Sums of squares for a spin-½ chain with XXZ and XZ terms

Each site n ∈ ℤ has a spin ½, with Pauli matrices Xₙ, Yₙ, Zₙ, and

H = Σₙ [XₙXₙ₊₁Zₙ₊₂ + 0.5 XₙZₙ₊₁].

Bound the ground-state energy per site, e, by writing H as a constant plus squares.

Bounds are rounded outwards (lower ones down, upper ones up), but values after ≈ are rounded to the nearest. Gaps come from the printed numbers.

Term by term, e ≥ −1.5. Anticommuting terms do better, with a term shared among its translates where that helps: (0.5X₁X₂Z₃ + 0.5X₁Z₂ + 0.5X₂X₃Z₄)² = 0.75, so e ≥ −√0.75 ≥ −0.867.

A square A†A has a nonnegative mean, and a Pauli string's lies in [−1, 1]. Write ≃ for equality once summed over translates.
A = 5 + iX₁Y₂ + X₂Z₃ + X₃Z₄ + 2X₁X₂Z₃ + 2X₂X₃Z₄ + 3X₃X₄Z₅ has A†A = 45 + 4X₁ + 4X₂ + 10X₂Z₃ − 4Z₂Z₃ + 10X₃Z₄ + 20X₁X₂Z₃ − 2X₁Z₂Z₃ + 20X₂X₃Z₄ + 30X₃X₄Z₅ − 4X₁Z₂X₃Z₄ ≃ 45 + 8X₁ + 20X₁Z₂ − 4Z₁Z₂ + 70X₁X₂Z₃ − 2X₁Z₂Z₃ − 4X₁Z₂X₃Z₄.
B = 5 − 2iX₁Y₂ + 4X₁Z₂ + X₂Z₃ + 2X₁X₂Z₃ + 2X₂X₃Z₄ has B†B = 54 + 4X₁ − 16X₂ + 40X₁Z₂ + 10X₂Z₃ + 8Z₂Z₃ + 20X₁X₂Z₃ + 4X₁Z₂Z₃ + 20X₂X₃Z₄ + 8X₁Z₂X₃Z₄ ≃ 54 − 12X₁ + 50X₁Z₂ + 8Z₁Z₂ + 40X₁X₂Z₃ + 4X₁Z₂Z₃ + 8X₁Z₂X₃Z₄.
The summand of H is then ≃ (1/90) A†A + (1/180) B†B − 4/5 − (1/45) X₁, so e ≥ −4/5 − 1/45 = −37/45 ≈ −0.8222.

Matrix-product states of bond dimension χ give e ≤ −0.723 (χ = 2), −0.738 (χ = 4), −0.739 (χ = 8) and −0.740 (χ = 16 to 32). From its unrounded means, the best has ⟨A†A⟩ = 4.91 and ⟨B†B⟩ = 3.7. With their weights these contribute 0.055 + 0.021 = 0.076 to its excess of about 0.082 over −37/45, and the leftover strings the rest. The best product state found has −0.625, which puts the correlation energy at about 0.115. Gaps to −0.740 below are fractions of that.

A semidefinite program finds the best squares built from all strings, of limited length, in a window of sites, with leftover terms of H bounded by their size:

most factors | most sites spanned | window | strings | e ≥ | gap | time
1 | 1 | 4 | 13 | −1.5 | 661% | 0.01 s
1 | 1 | 12 | 37 | −1.5 | 661% | 0.02 s
2 | 2 | 4 | 40 | −0.868 | 111% | 0.03 s
2 | 2 | 10 | 112 | −0.851 | 97% | 0.3 s
2 | 3 | 6 | 100 | −0.782 | 37% | 0.2 s
3 | 3 | 4 | 112 | −0.810 | 61% | 0.1 s
3 | 3 | 6 | 208 | −0.762 | 19% | 2 s
2 | 3 | 10 | 184 | −0.778 | 33% | 2 s

So −0.762 ≤ e ≤ −0.740. The lower bound comes from the row (3, 3, 6), by a separate certificate that is not printed. The row (2, 3, 6) falls from −0.782 to −0.824 when the squares may not use XₙZₙ₊₁ anywhere, −0.824 without Xₙ, −0.821 without XₙZₙ₊₂, −0.799 without YₙZₙ₊₁, −0.795 without Zₙ, −0.792 without XₙYₙ₊₁, −0.791 without XₙYₙ₊₂ and −0.790 without XₙXₙ₊₁. Other strings, which it uses no more than these, were not tested.

uncertified mean | best row's optimum | trial state
XₙXₙ₊₁Zₙ₊₂ | −0.512 | −0.475
XₙZₙ₊₁ | −0.498 | −0.531
Xₙ | 0.627 | 0.693
ZₙZₙ₊₁ | 0.097 | 0.091
XₙZₙ₊₁Zₙ₊₂ | 0.101 | 0.144
XₙZₙ₊₁Xₙ₊₂Zₙ₊₃ | 0.198 | 0.286